An electron in a nanocrystal of tetrahedral symmetry with 14 facets

In nm, the crystal is cut out by x ≤ 4, x + y − z ≤ 6 and x + y + z ≤ 7, with their images under permutations of x, y and z and changes of two signs. Bound the lowest eigenvalue λ of the continuum −∇² with hard walls, and the confinement energy 38.1λ/m meV for an effective mass of m = 0.1 electron masses.

Bounds are rounded outwards (lower ones down, upper ones up). Gaps, percentages and energies in meV come from the printed bounds.

facet | copies | corners | area | distance from (0, 0, 0) | copies×area/distance
x = 4 | 6 | (4, −5/2, −1/2), (4, −1/2, −5/2), (4, 5/2, 1/2), (4, 1/2, 5/2) | 12 | 4 | 18
x + y − z = 6 | 4 | (4, −1/2, −5/2), (5/2, −1/2, −4), (−1/2, 5/2, −4), (−1/2, 4, −5/2), (5/2, 4, 1/2), (4, 5/2, 1/2) | 117√3/8 | 2√3 | 117/4
x + y + z = 7 | 4 | (4, 5/2, 1/2), (5/2, 4, 1/2), (1/2, 4, 5/2), (1/2, 5/2, 4), (5/2, 1/2, 4), (4, 1/2, 5/2) | 73√3/8 | 7√3/3 | 219/14

The volume is 96 + 117 + 511/6 = 1789/6, and a ball of that volume has a lower level (Faber–Krahn), so λ ≥ 0.5746. A trial state that is constant on scaled copies of the surface gives λ ≤ π²Σ(area/distance)/(3×volume) ≈ π²×62.893/(3×298.17), at most 0.6940.

The section at height z or −z has the area S = 56 − 2z² for 0 ≤ z ≤ 1/2, 59 − 6z − 2z² for 1/2 ≤ z ≤ 5/2 and 84 − 26z + 2z² for 5/2 ≤ z ≤ 4. By Faber–Krahn in the plane it costs at least V = (2.4048255…)²π/S, so the lowest level of −f″ + Vf is a lower bound. With each slab's least V, integrate −f″ + Vf = 0.539f downwards from f(4) = 0:

down to z | largest S | V ≥ | −f′/f
3.75 | 14.63 | 1.24 | 4.06
3.5 | 17.50 | 1.03 | 2.09
3.25 | 20.63 | 0.880 | 1.43
3 | 24.00 | 0.757 | 1.09
2.75 | 27.63 | 0.657 | 0.883
2.5 | 31.50 | 0.576 | 0.731
2.25 | 35.38 | 0.513 | 0.612
2 | 39.00 | 0.465 | 0.515
1.75 | 42.38 | 0.428 | 0.431
1.5 | 45.50 | 0.399 | 0.358
1.25 | 48.38 | 0.375 | 0.290
1 | 51.00 | 0.356 | 0.228
0.75 | 53.38 | 0.340 | 0.168
0.5 | 55.50 | 0.327 | 0.110
0.25 | 55.88 | 0.325 | 0.055
0 | 56.00 | 0.324 | 0.0012

With no node and f still growing at the middle, λ ≥ 0.539. Among states even under x ↔ y and x ↔ −y, Liu's Crouzeix–Raviart bound (12748 faces) puts the first two levels above 0.562 and 1.05. Given the second, Lehmann–Goerisch turns each Ritz upper bound into a lower one, here with polynomials on 86 tetrahedra:

degree | functions | lower | upper | gap/upper | time
2 | 100 | 0.588 | 0.623 | 5.6% | 30 ms
3 | 353 | 0.60720 | 0.60806 | 0.14% | 40 ms
4 | 856 | 0.60762 | 0.60779 | 0.028% | 80 ms
6 | 2956 | 0.607716 | 0.607734 | 0.0030% | 0.4 s

With 0.607716 ≤ λ ≤ 0.607734, the energy is 231.539 to 231.547 meV, of which Faber–Krahn proves 95% and the slices 89%. The lowest level that is odd under x ↔ y lies in [1.22341, 1.22423], by the same method, so it is 234.57 to 234.90 meV higher.